Four electrons on a sphere around a monopole

Four electrons move on a continuous sphere of radius R = 1 bohr, pierced evenly by three flux quanta (all Landau levels, no Zeeman term). In units of R and ħ²/mR², and with kinetic momenta π, H = Σ½πᵢ² + ΣV over six pairs, with V = 1/r along the chord r. E is the lowest level with S = 2, L = 0.

Bounds are rounded outwards (lower ones down, upper ones up). Gaps come from the printed numbers.

Shells l = 3/2, 5/2, 7/2, 9/2, … have energies 0.75, 3.25, 6.75, 11.25, … This symmetry first occurs in the configuration (3/2)⁴, and has 1, 2, 1, 1, 1, 2, 2, … multiplets at kinetic energies 3, 8, 10.5, 11.5, 13, 14, 15, … So r ≤ 2 gives E ≥ 3 + 6 × 0.5 = 6.

In Legendre polynomials 1/r = ΣPₖ and r = 4/3 − (4/5)P₁ − (4/21)P₂ − (4/45)P₃ − … By exchange symmetry and angular momentum J, that state and the first of some other symmetries have these numbers of pairs.
pair | J | ⟨1/r⟩ = ⟨P₀⟩ + ⟨P₁⟩ + … | ⟨r⟩ | S = 2, L = 0 | S = 0, L = 0 | S = 1, L = 1 | S = 1, L = 2
(3/2)², antisymmetric | 0 | 1 − 3/5 + 1/5 − 1/35 = 4/7 | 16/9 | 1 | 5/2 | 1/2 | 1
(3/2)², antisymmetric | 2 | 1 − 3/25 − 3/25 − 1/175 = 132/175 | 2288/1575 | 5 | 1/2 | 7/2 | 3
(3/2)², symmetric | 1 | 1 − 11/25 + 1/25 + 3/175 = 108/175 | 176/105 | 0 | 9/10 | 13/10 | 3/5
(3/2)², symmetric | 3 | 1 + 9/25 + 1/25 + 1/1225 = 1716/1225 | 2288/2205 | 0 | 21/10 | 7/10 | 7/5
For S = 2, L = 0, first order is 3 + 1 × (0.5714 + 3.7714), so E ≤ 7.343. Bazley's V ≥ Π(ΠV⁻¹Π)⁻¹Π, with Π projecting on this configuration, puts 1/⟨r⟩ for ⟨1/r⟩, giving 3 + 1 × (0.5625 + 3.4419) ≈ 7.004. The untouched levels start at 8, so E ≥ 7.004.

Projecting V + c on all products under a kinetic cut leaves the others above cut − 6c. For example 1/(V + 3.7) ≈ 0.218 − 0.0339P₁ − 0.0247P₂ − 0.0189P₃ − … Against Rayleigh–Ritz there, relative to the Coulomb shift 4.31:
cut | multiplets | c | lower | upper | gap | time
10.5 | 3 | 0.5 | 7.262 | 7.320 | 1.3% | 30 ms
15 | 8 | 1.2 | 7.287 | 7.314 | 0.63% | 0.099 s
22 | 20 | 2.4 | 7.3012 | 7.3102 | 0.21% | 0.31 s
30 | 46 | 3.7 | 7.3052 | 7.3094 | 0.097% | 2.1 s
At the last cut c = 0 would give 7.2996. Altogether 7.3052 ≤ E ≤ 7.3094. In the trial state's main configurations, the projected (and trial) state has weight 0.995 (0.995) in (3/2)⁴ and 0.004 (0.004) in (3/2)²(5/2)², and its pairs average P₁ ≈ −0.212 (−0.212), P₂ ≈ −0.074 (−0.074) and P₃ ≈ −0.005 (−0.005).

The same method encloses those other symmetries' lowest levels.
symmetry | first in | first order | lowest level | against E
S = 0, L = 0 | (3/2)⁴ | 3 + 1 × (1.4286 + 0.3771 + 0.5554 + 2.9417) ≈ 8.303 | [7.85, 8.00] | 0.5406 to 0.6948 above
S = 1, L = 1 | (3/2)⁴ | 3 + 1 × (0.2857 + 2.6400 + 0.8023 + 0.9806) ≈ 7.709 | [7.502, 7.555] | 0.1926 to 0.2498 above
S = 1, L = 2 | (3/2)⁴ | 3 + 1 × (0.5714 + 2.2629 + 0.3703 + 1.9611) ≈ 8.166 | [7.798, 7.898] | 0.4886 to 0.5928 above